Be³⁺ in an anisotropic trap, m = 2: finding a lower bound with a short, complete proof

An electron moves at distance r from a charge 4 fixed at the origin, and at distance ρ from the z axis. A harmonic trap centred on the origin has frequency 10 along z and 2.5 across. E is the lowest level with angular momentum 2 about the z axis. In atomic units
  H = −∇²/2 + V, with V = −4/r + 25ρ²/8 + 50z².
A large variational calculation gives a computed E, which guides the searches but is not used in the proofs. The task is to prove a lower bound without a basis set, and to find an upper bound.

The configurations are 0 ≤ ρ ≤ r, and V = −4/r + 50r² − 375ρ²/8. The lowest state is unique and has no nodes beyond those that its symmetry forces, so it is χ times a function of r and ρ, where χ = (x + iy)². As ∇²χ = 0, ∇²(χf) = χΔf, where Δf = ∇²f + 2∇χ·∇f/χ. Then
  |∇r|² = 1, |∇ρ|² = 1, ∇r·∇ρ = ρ/r, Δr = 6/r, Δρ = 5/ρ.

The local energy of φ = χ exp(−S) is
  W = Hφ/φ = V + ΔS/2 − |∇S|²/2.
For any state ψ of this form, integration by parts gives ⟨ψ|H − W|ψ⟩ = ∫|∇ψ − ψ∇φ/φ|²/2 ≥ 0, so E ≥ inf W (Barta's inequality). Here S must be finite inside the region. It may have cusps, but no kink across a surface, which would add a delta function to W. To be checked by hand, the proof must be short, so allow at most 25 terms in the numerator of W minus a constant, as one fraction in r and ρ. Limits are for ε → 0⁺. Proved bounds are rounded outwards.

A beam search adds simple terms to S one at a time, within that limit, with constants sized from the variational calculation. At each step it keeps up to three forms of S, judged by their gap to the computed E and the length of the numerator, and in all it tries about 310. The steps below retrace the start of the winning form, and show in hindsight that all but the last fall short of the final bound. Each new term is compared with others that are picked afterwards, from those that do clearly worse, or from the best few of those that are too long for the search.

Start with S = αr, for which
  W = (3α − 4)/r − α²/2 + 50r² − 375ρ²/8.
A search over simple configurations finds one that bounds inf W from above.
  At r = 1.2, ρ = 1.2 (perpendicular to the axis), W is W₁ = −α²/2 + 5α/2 + 7/6.
So inf W ≤ W₁ = 103/24 − (2α − 5)²/8. Whatever the coefficients, that is at most 4.3.

Some candidates for a term βf, with all the coefficients optimized (computed):
  f | terms in the numerator | best β | inf W
  ρ³/r² | 9 | −1.3 | 5.4
  (r² − ρ²)²/r² | 12 | no gain (meaning under about 1% of what is left to gain)
  ρ⁴/(r³(2 + r)) | 26 | −2.5 | 5.3
  r² − ρ² | 6 | 3.1 | 6.7
The winning form has f = r² − ρ², for which Δf = 2, so that S = αr + β(r² − ρ²) and
  W = (3α − 4)/r + β + 50r² − (16β² + 375)ρ²/8 − (α + 2βr)²/2 + 2βρ²(α + 2βr)/r.
A search over simple configurations finds a few that bound inf W from above.
  At r = 0.8, ρ = 0.8 (perpendicular to the axis), W is W₁ = −α²/2 + 15α/4 + β − 3.
  At r = 0.6, ρ = 0 (along the axis), W is W₂ = −α²/2 − 6αβ/5 − 18β²/25 + 5α + β + 34/3.
So inf W ≤ 7W₁/8 + W₂/8 = −α²/2 − 3αβ/20 − 9β²/100 + 125α/32 + β − 29/24, which is concave. Whatever the coefficients, that is at most 7.

Some candidates for a term γf, with all the coefficients optimized (computed):
  f | terms in the numerator | best γ | inf W
  ρ²/(2 + r²) | 25 | 2.3 | 6.81
  r² | 6 | 0.94 | 7.59
  rρ²/(2 + r²) | 29 | 1.4 | 7.05
  ρ³/r | 13 | no gain
  (r² − ρ²)²/r² | 12 | −0.26 | 6.96
  (r² − ρ²)/(2 + r²) | 25 | −3.1 | 6.91
The winning form has f = r², for which Δf = 14, so that S = αr + β(r² − ρ²) + γr².
The winning form has one more term, ln(0.5 + ρ), which raises inf W to about 8.061 (computed). But no short proof is found beyond this step, so stop here.
This step's optimum has α ≈ 1.46, β ≈ 3.11 and γ ≈ 0.941. To leave room to round the coefficients, aim for E ≥ 7.5. The best bound proved along the way is E ≥ 8.04, with S = 13r/20 + 18(r² − ρ²)/5 + 47r²/40 + ln(0.5 + ρ)/2, but its proof is not short enough to check by hand.

Round the coefficients to fractions one at a time, optimizing the rest again. Repeat with larger denominators, and keep the shortest proof found. With S = 11r/8 + 25(r² − ρ²)/8 + r²,
  ∂S/∂r = 11/8 + 33r/4
  ∂S/∂ρ = −25ρ/4
  ΔS = 33/(4r) + 81/4
Multiply W − 7.5 by D = 128r, which is positive, one part at a time:
  D(V − 7.5) = −512 − 960r + 6400r³ − 6000rρ²
  DΔS/2 = 528 + 1296r
  D|∇S|²/2 = 121r(1 + 6r)² − 1100ρ²(1 + 6r) + 2500rρ²
    = 121r + 1452r² − 1100ρ² + 4356r³ − 4100rρ²
  N = D(W − 7.5) = 16 + 215r − 1452r² + 1100ρ² + 2044r³ − 1900rρ²
Put ρ = rv, with r ≥ 0 and 0 ≤ v ≤ 1. Then
  N = 16 + 215r − 1452r² + 2044r³ + 1100r²v² − 1900r³v² = 26r(1 − v²)(3 − 8r)² + 4(1 − v²)(2 − 5r)²(5 + 19r)/5 + 9rv²(5 − 4r)² + v²(6 − 5r)²/4 + r/5 + 7v² + 24rv²/5 + 7r²v²/4
In the final forms, every term is a product of squares and of factors that are nonnegative in the allowed ranges, so W ≥ 7.5 everywhere, and E ≥ 7.5.

For an upper bound, try ψ = χP exp(−S), with S = αr and P a polynomial. With the parameters optimized (computed), a constant polynomial gives 10.911. Add up to three more terms, one at a time, for as long as each closes at least 5% of the gap to the computed E and leaves the working short.
For the first of them, eight candidates are tried. The best, and a few of those that do clearly worse, would give:
  r⁴: 10.262
  r: 10.342
  ρ⁴: 8.611
Keep ρ⁴.
The other seven are tried for the next term, and are listed in the same way:
  r⁴: 8.597
  r: 8.502
  ρ²: 8.566
  rρ²: 8.598
  r²: 8.541
Keep r.
The other six are tried for the next term, and are listed in the same way:
  r⁴: 8.385
  rρ²: 8.442
  r² − ρ²: 8.502
  r²: 8.487
  ρ²: 8.484
Keep r⁴.

Take S = 15r/2 and P = 1 − 55ρ⁴ − 8r + 12r⁴. By the variational principle E ≤ ⟨WP² + |∇P|²/2⟩/⟨P²⟩, where ⟨X⟩ is the mean of X with weight |χ|² exp(−2S). Here
  W = V + ΔS/2 − |∇S|²/2 = 37/(2r) − 225/8 + 50r² − 375ρ²/8
  P² = 1 − 16r + 64r² + 24r⁴ − 110ρ⁴ − 192r⁵ + 880rρ⁴ + 144r⁸ − 1320r⁴ρ⁴ + 3025ρ⁸
  |∇P|²/2 = 32 − 384r³ + 1760ρ⁴/r + 1152r⁶ − 10560r²ρ⁴ + 24200ρ⁶
Averaged over directions with weight |χ|², ρ² → 6r²/7, ρ⁴ → 16r⁴/21, ρ⁶ → 160r⁶/231, ρ⁸ → 640r⁸/1001 and ρ¹⁰ → 256r¹⁰/429. The radial integral has the weight r⁶, with r from 0 to ∞. Every integrand is then a polynomial times an exponential, and ∫rⁿ exp(−kr) = n!/kⁿ⁺¹.
With the exact means, ⟨P²⟩ ≈ 89.102 and ⟨WP² + |∇P|²/2⟩ ≈ 748.72, which proves E ≤ 8.403.

Together, 7.5 ≤ E ≤ 8.403, a window of 0.903.